Sturmian bounds for LiH₁₄¹⁶⁺ as a capped heptagonal antiprism

Nuclei 1–7 (charge 1) are at height z = 0.3, 0.575 from the z axis, at azimuths 0°, 360/7°, …, 2160/7°; nuclei 8–14 (charge 1) are at height z = −0.3, 0.575 from the z axis, at azimuths 180/7°, 540/7°, …, 2340/7°; nucleus 15 (charge 3) is at (0,0,0.6). They are held fixed. An electron in ℝ³, at distances r₁, …, r₁₅ from them, has H = −½Δ − 1/r₁ − … − 1/r₁₄ − 3/r₁₅ in atomic units. We enclose its ground energy E.

Bounds are rounded outwards (lower ones down, upper ones up), and the ratios Mv/v up for E's lower bound and down for its upper one. Gaps and percentages of −E come from the printed bounds.

The point group C₇v makes the sites within {1–7} and {8–14} equivalent. The table gives the distances Rᵢⱼ, the potential of the other charges Zⱼ, and ⟨H⟩ (rounded up) in each nucleus's own 1s orbital. Distances, overlaps and matrices are shown rounded, but used unrounded.
site | to 1–7 | to 8–14 | to 15 | Σ Zⱼ/Rᵢⱼ | 1s energy
1 | 0.499 (×2), 0.899 (×2), 1.12 (×2) | 0.652 (×2), 0.935 (×2), 1.20 (×2), 1.30 | 0.649 | 20.3 | −12.9
8 | 0.652 (×2), 0.935 (×2), 1.20 (×2), 1.30 | 0.499 (×2), 0.899 (×2), 1.12 (×2) | 1.07 | 18.5 | −12.4
15 | 0.649 (×7) | 1.07 (×7) | – | 17.3 | −21.1
Site 15 gives E ≤ −21.1, and merging all 17 units of charge gives E ≥ −144.5.

In the inner product of −½Δ + k²/2, k/rᵢ = Σₙ Pᵢₙ/n, where Pᵢₙ projects on the n² Sturmians of shell n about site i (hydrogen orbitals, all with exponent k). So H ≥ −k²/2 exactly when K = Σ ZᵢPᵢₙ/n is at most k (Birman–Schwinger). Past shell N, replacing 1/n by 1/(N+1) raises K and gives a lower bound on E, while replacing it by 0 gives an upper bound. As Σₙ Pᵢₙ = 1, either leaves a finite matrix.

For N = 1, K ≤ 8.5 + ½Σ ZᵢPᵢ₁, and that sum's nonzero eigenvalues are those of Mᵢⱼ = S(Rᵢⱼ)Zⱼ, with the overlap S(R) = (1+kR)e^(−kR). For a positive v, the top one lies between the least and greatest (Mv)ᵢ/vᵢ (Collatz–Wielandt). At k = 10.1, S(0.499) = 0.039, S(0.649) = 0.011, S(0.652) = 0.010, S(0.899) = 0.0011, S(0.935) = 0.00083 and the rest are under 0.0005. Here are M, with its columns summed over equivalent sites, and a v:
M | 1–7 | 8–14 | 15 | v | Mv/v
1 | 1.081 | 0.023 | 0.032 | 1 | 1.136
8 | 0.023 | 1.081 | 0.001 | 1 | 1.105
15 | 0.076 | 0.002 | 3 | 1 | 3.078
So K ≤ 8.5 + 3.078/2 ≤ 10.1, and E ≥ −51.005.
For the upper bound, K ≥ Σ ZᵢPᵢ₁. At k = 4, S(0.499) = 0.407, S(0.649) = 0.269, S(0.652) = 0.266, S(0.899) = 0.126, S(0.935) = 0.113, S(1.07) = 0.074, S(1.12) = 0.062, S(1.20) = 0.048 and S(1.30) = 0.035. Here are M, with its columns summed over equivalent sites, and a v:
M | 1–7 | 8–14 | 15 | v | Mv/v
1 | 2.190 | 0.887 | 0.806 | 2 | 4.244
8 | 0.887 | 2.190 | 0.221 | 1 | 4.847
15 | 1.880 | 0.515 | 3 | 4 | 4.068
So K reaches 4.068 ≥ 4, and E ≤ −8.

More shells, with k tuned, give these bounds in interval arithmetic. Only functions invariant under C₇v are needed, as the ground state is positive.
N | functions | tail 17/(N+1) | lower | upper | gap/(−E) | time
1 | 3 | 17/2 | −50.1 | −8.4 | 182% | 70 ms
2 | 11 | 17/3 | −29.9 | −14.0 | 69% | 60 ms
3 | 26 | 17/4 | −24.4 | −18.9 | 24% | 50 ms
4 | 50 | 17/5 | −23.4 | −21.6 | 7.8% | 60 ms
6 | 133 | 17/7 | −23.05 | −22.81 | 1.0% | 0.1 s
8 | 277 | 17/9 | −22.996 | −22.904 | 0.40% | 0.2 s
12 | 821 | 17/13 | −22.972 | −22.941 | 0.14% | 1.6 s
16 | 1816 | 1 | −22.966 | −22.952 | 0.061% | 5.4 s
From N = 8 to 16 the gap falls like N^−2.7. The upper bound passes site 15's −21.1 by N = 4. An uncertified Ritz calculation in 495 Gaussians gives −22.960.

A cut only misprices the weight beyond it. Here, uncertified, are the N = 16 trial state's weights ⟨Pᵢₙ⟩ in percent, the Gaussians' ⟨1/rᵢ⟩ = −∂E/∂Zᵢ, and the same derivative of the N = 2 lower bound.
site | n=1 | 2 | 3 | 4 | 5 | 6 | n>6 | ⟨1/rᵢ⟩ | at N=2
1 | 7.4 | 26.8 | 38.5 | 21.3 | 3.9 | 0.8 | 1.3 | 1.63 | 2.52
8 | 1.9 | 10.0 | 25.4 | 33.0 | 20.3 | 4.9 | 4.5 | 1.18 | 2.43
15 | 39.2 | 35.7 | 19.4 | 5.0 | 0.5 | 0.1 | 0.1 | 2.66 | 7.17
So ⟨−½Δ⟩ ≈ −22.96 + 7×1.63 + 7×1.18 + 3×2.66 ≈ 4.7. Cutting only some sites from 12 shells to 2 drops the lower bound from −22.98 to −26.26 for {8–14} (14% of −E), −23.96 for {1–7} (4.3%) and −23.05 for {15} (0.30%).

Multiplying every length by t, at N = 12, with the nuclear repulsion U ≥ 161.6/t:
t | E | gap/(−E) | E + U at least
0.25 | [−62.4709, −62.4633] | 0.012% | 583
0.5 | [−39.129, −39.116] | 0.033% | 284
0.75 | [−28.799, −28.780] | 0.066% | 186
1 | [−22.972, −22.941] | 0.14% | 138
1.25 | [−19.253, −19.204] | 0.26% | 110
1.5 | [−16.702, −16.623] | 0.48% | 91.0
2 | [−13.53, −13.33] | 1.5% | 67.2
E rises with t (Lieb–Simon), so each row's lower bound holds out to the next, starting from −144.5 at t = 0. That keeps E + U above Li²⁺'s −4.5 for all t ≤ 2.